Order of two Bloch levels at Γ in a simple cubic lattice with space group P4₂32

A particle in the infinite continuum has H = −∇² + V, with

V = −8 C₁ − 3 C₂
C₁ = sin x sin y sin z
C₂ = sin 3x sin 2y sin z − sin 3x sin y sin 2z + cyclic

Lengths are in units of a/2π and energies of (2πħ/a)²/2m, for a cube of side a. Reciprocal vectors G = (h, j, l) have integer entries, and |G|² = h² + j² + l².

At Bloch vector k = (0, 0, 0), sector A is odd under (x, y, z) → (−x + π, z + π, y + π) and (z + π, y + π, −x + π). Sector B is even under (−x + π, −z + π, −y + π), and odd under (−x, −y, z). Bound their lowest levels, E_A and E_B, and Δ = E_B − E_A. “+ cyclic” adds the two images, under x → y → z → x, of all the terms before it in its sum.

Bounds and percentage ranges are rounded outwards (lower limits down, upper ones up). Percentages and bounds on Δ come from the printed numbers.

Term by term V ≥ −(8×1 + 3×6) = −26, and subdividing the cell proves V ≥ v = −12.5.

Sector A has symmetrized waves of kinetic energy 1, 3, 5, …, of which 14 are needed.

function | kinetic energy t | mean square
f₁ = cos x + cos y + cos z | 1 | 3/2
f₂ = cos 2x cos y + cos 2x cos z + cyclic | 5 | 3/2
f₃ = sin 2x sin y sin z + cyclic | 6 | 3/8
f₄ = cos 3x + cos 3y + cos 3z | 9 | 3/2
f₅ = cos 2x cos 2y cos z + cyclic | 9 | 3/8
f₆ = cos 3x cos y − cos 3x cos z + cyclic | 10 | 3/2
f₇ = cos 3x cos 2y + cos 3x cos 2z + cyclic | 13 | 3/2
f₈ = cos 3x cos 2y cos z − cos 3x cos y cos 2z + cyclic | 14 | 3/4
f₉ = cos 3x cos 2y cos 2z + cyclic | 17 | 3/8
f₁₀ = sin 4x sin 2y sin z − sin 4x sin y sin 2z + cyclic | 21 | 3/4
f₁₁ = cos 5x cos y − cos 5x cos z + cyclic | 26 | 3/2
f₁₂ = cos 5x cos 2y cos z − cos 5x cos y cos 2z + cyclic | 30 | 3/4
f₁₃ = cos 5x cos 3y − cos 5x cos 3z + cyclic | 34 | 3/2
f₁₄ = cos 5x cos 3y cos 2z − cos 5x cos 2y cos 3z + cyclic | 38 | 3/4

C₁f₁ = (1/2) f₃
C₂f₁ = (1/2) f₁₀
Vf₁ = −4 f₃ − 1.5 f₁₀
C₁f₃ = (1/8) f₁ − (1/8) f₂ − (1/8) f₄ + (1/8) f₅ + (1/8) f₇ − (1/8) f₉
C₂f₃ = (1/8) f₆ + (1/8) f₈ − (1/8) f₁₁ − (1/8) f₁₂ + (1/8) f₁₃ − (1/8) f₁₄
Vf₃ = −f₁ + f₂ + f₄ − f₅ − 0.375 f₆ − f₇ − 0.375 f₈ + f₉ + 0.375 f₁₁ + 0.375 f₁₂ − 0.375 f₁₃ + 0.375 f₁₄

So f₁ has energy θ = 1, and squared couplings (after normalization) w₃ = 4²/4 = 4 and w₁₀ = 1.5²/2 = 1.125. Orthogonal to f₁ and f₃, H ≥ t + v ≥ 3 − 12.5 = −9.5. So E = −9.51 is a lower bound if the Schur complement of H − E on f₁ and f₃ is nonnegative. Each other function lowers that by at most the product of its couplings over t + v − E, which leaves 3/2 × [[a, b], [b, c]], with
a = 10.51 − 1.125/18.01 ≥ 10.447
c = 3.8775 − 1/2.01 − 1.25/6.01 − 0.140625/7.01 − 1/10.01 − 0.0703125/11.01 − 0.25/14.01 − 0.140625/23.01 − 0.0703125/27.01 − 0.140625/31.01 − 0.0703125/35.01 ≥ 3.012
b = −1
As a > 0 and ac ≥ b², E_A ≥ −9.51. From above, f₁ + u f₃ has energy (1 − 2 u + 1.5 u²)/(1 + 0.25 u²), and u = 0.7 gives E_A ≤ 0.30.

Sector B starts at t = 1, 2, 2, …, of which 22 are needed.

function | t | mean square
g₁ = sin x | 1 | 1/2
g₂ = sin y sin z | 2 | 1/4
g₃ = sin x cos 2y + sin x cos 2z | 5 | 1/2
g₄ = cos 2x sin y sin z | 6 | 1/8
g₅ = sin x cos 2y cos z − sin x cos y cos 2z | 6 | 1/4
g₆ = sin 2x cos 2y − sin 2x cos 2z | 8 | 1/2
g₇ = cos 2x sin 2y sin z − cos 2x sin y sin 2z | 9 | 1/4
g₈ = sin x cos 2y cos 2z | 9 | 1/8
g₉ = sin 3x cos y − sin 3x cos z | 10 | 1/2
g₁₀ = cos x sin 3y sin z − cos x sin y sin 3z | 11 | 1/4
g₁₁ = sin 3y sin 2z − sin 2y sin 3z | 13 | 1/2
g₁₂ = sin 3x cos 2y cos z − sin 3x cos y cos 2z | 14 | 1/4
g₁₃ = sin x cos 3y cos 2z − sin x cos 2y cos 3z | 14 | 1/4
g₁₄ = cos 2x sin 3y sin 2z − cos 2x sin 2y sin 3z | 17 | 1/4
g₁₅ = sin 3x cos 3y − sin 3x cos 3z | 18 | 1/2
g₁₆ = sin x cos 4y cos z − sin x cos y cos 4z | 18 | 1/4
g₁₇ = cos 3x sin 3y sin z − cos 3x sin y sin 3z | 19 | 1/4
g₁₈ = sin 2x cos 4y − sin 2x cos 4z | 20 | 1/2
g₁₉ = cos 4x sin 2y sin z − cos 4x sin y sin 2z | 21 | 1/4
g₂₀ = sin 3x cos 3y cos 2z − sin 3x cos 2y cos 3z | 22 | 1/4
g₂₁ = sin 2x cos 4y cos 2z − sin 2x cos 2y cos 4z | 24 | 1/4
g₂₂ = sin x cos 4y cos 3z − sin x cos 3y cos 4z | 26 | 1/4

C₁g₁ = (1/2) g₂ − (1/2) g₄
C₂g₁ = (1/2) g₇ − (1/2) g₁₀ + (1/2) g₁₁ − (1/2) g₁₄ + (1/2) g₁₇ − (1/2) g₁₉
Vg₁ = −4 g₂ + 4 g₄ − 1.5 g₇ + 1.5 g₁₀ − 1.5 g₁₁ + 1.5 g₁₄ − 1.5 g₁₇ + 1.5 g₁₉
C₁g₂ = (1/4) g₁ − (1/4) g₃ + (1/4) g₈
C₂g₂ = (1/4) g₅ − (1/4) g₆ + (1/4) g₉ + (1/4) g₁₂ + (1/4) g₁₃ − (1/4) g₁₅ − (1/4) g₁₆ + (1/4) g₁₈ + (1/4) g₂₀ − (1/4) g₂₁ + (1/4) g₂₂
Vg₂ = −2 g₁ + 2 g₃ − 0.75 g₅ + 0.75 g₆ − 2 g₈ − 0.75 g₉ − 0.75 g₁₂ − 0.75 g₁₃ + 0.75 g₁₅ + 0.75 g₁₆ − 0.75 g₁₈ − 0.75 g₂₀ + 0.75 g₂₁ − 0.75 g₂₂

Here θ = 1, and w₂ = 4²/2 = 8, w₄ = 4²/4 = 4, w₇ = 1.5²/2 = 1.125, w₁₀ = 1.5²/2 = 1.125, w₁₁ = 1.5² = 2.25, w₁₄ = 1.5²/2 = 1.125, w₁₇ = 1.5²/2 = 1.125 and w₁₉ = 1.5²/2 = 1.125. Keeping g₁ and g₂, with E = −10.51 below 2 − 12.5:
a = 11.51 − 4/4.01 − 1.125/7.01 − 1.125/9.01 − 2.25/11.01 − 1.125/15.01 − 1.125/17.01 − 1.125/19.01 ≥ 9.822
c = 6.255 − 4/3.01 − 0.28125/4.01 − 0.5625/6.01 − 1/7.01 − 0.5625/8.01 − 0.5625/12.01 − 0.84375/16.01 − 0.5625/18.01 − 0.28125/20.01 − 0.28125/22.01 − 0.28125/24.01 ≥ 4.38
b = −2
As a > 0 and ac ≥ b², E_B ≥ −10.51. From above, g₁ + u g₂ has energy (1 − 4 u + u²)/(1 + 0.5 u²), and u = 1.2 gives E_B ≤ −1.37.

So far −10.81 ≤ Δ ≤ 8.14, which leaves the order open. Now let P project on a sector's n functions of least kinetic energy, listed above or not. Ritz's upper bound ignores the rest. Schur's lower bound keeps the couplings to them, but lowers V to −12.5 among them. Aronszajn's lowers W = V + 12.5 ≥ 0 to WP(PWP)⁻¹PW, and also bounds the second level, which Temple's inequality needs.

sector | n | Ritz (upper) | Schur | Aronszajn | Temple | (upper − best lower)/splitting | time
A | 1 | 1.00 | −9.51 | −9.51 | no bound | 339% | 4 ms
A | 3 | 1.00 | −7.33 | −6.73 | no bound | 250% | 4 ms
A | 7 | 0.11 | −1.51 | −1.51 | no bound | 52% | 4 ms
A | 16 | 0.02 | −0.21 | −0.19 | −0.71 | 6.8% | 5 ms
A | 37 | −0.0772 | −0.0845 | −0.0842 | −0.1472 | 0.23% | 10 ms
A | 83 | −0.08228 | −0.08249 | −0.08248 | −0.08611 | 0.0065% | 28 ms
A | 183 | −0.08244889 | −0.08244954 | −0.08244953 | −0.08247078 | 2.1×10⁻⁵% | 0.1 s
B | 1 | 1.00 | −11.25 | −10.56 | no bound | 373% | 5 ms
B | 3 | −1.37 | −9.51 | −9.51 | no bound | 263% | 5 ms
B | 7 | −1.91 | −7.72 | −6.91 | no bound | 161% | 7 ms
B | 16 | −2.62 | −4.53 | −4.08 | no bound | 47% | 9 ms
B | 38 | −2.91 | −3.41 | −3.35 | −6.46 | 14% | 19 ms
B | 87 | −3.155 | −3.191 | −3.188 | −3.616 | 1.1% | 53 ms
B | 195 | −3.1789 | −3.1806 | −3.1805 | −3.2168 | 0.052% | 0.2 s

Hence −3.09805111 ≤ Δ ≤ −3.09645047, and B is lower. Among all the levels at this k (uncertified), E_A is band 13.

First-order perturbation theory gives Δ = 0, missing the splitting. Second order gives 1 − 4/5 − 1.125/20 ≈ 0.144 for A, which is provably too high, by about 7.3% of |Δ|. For B it gives 1 − 8/1 − 4/5 − 1.125/8 − 1.125/10 − 2.25/12 − 1.125/16 − 1.125/18 − 1.125/20 ≈ −8.430, which is provably too low, by 169% to 170% of |Δ|.

Against E_A ≈ −0.082, at n = 7 the Ritz value, 0.104, is 0.186 too high and the Schur bound, −1.501, is 1.419 too low. The omitted part of the state has mean kinetic energy 17 and mean potential −3 (uncertified), where the bound assumes −12.5. Giving every omitted function the least of their kinetic energies, 11, makes the Schur bound −3.125, which multiplies its error by 2.1. Using the floor −26 instead makes the Schur bound −15.001, which multiplies its error by 11.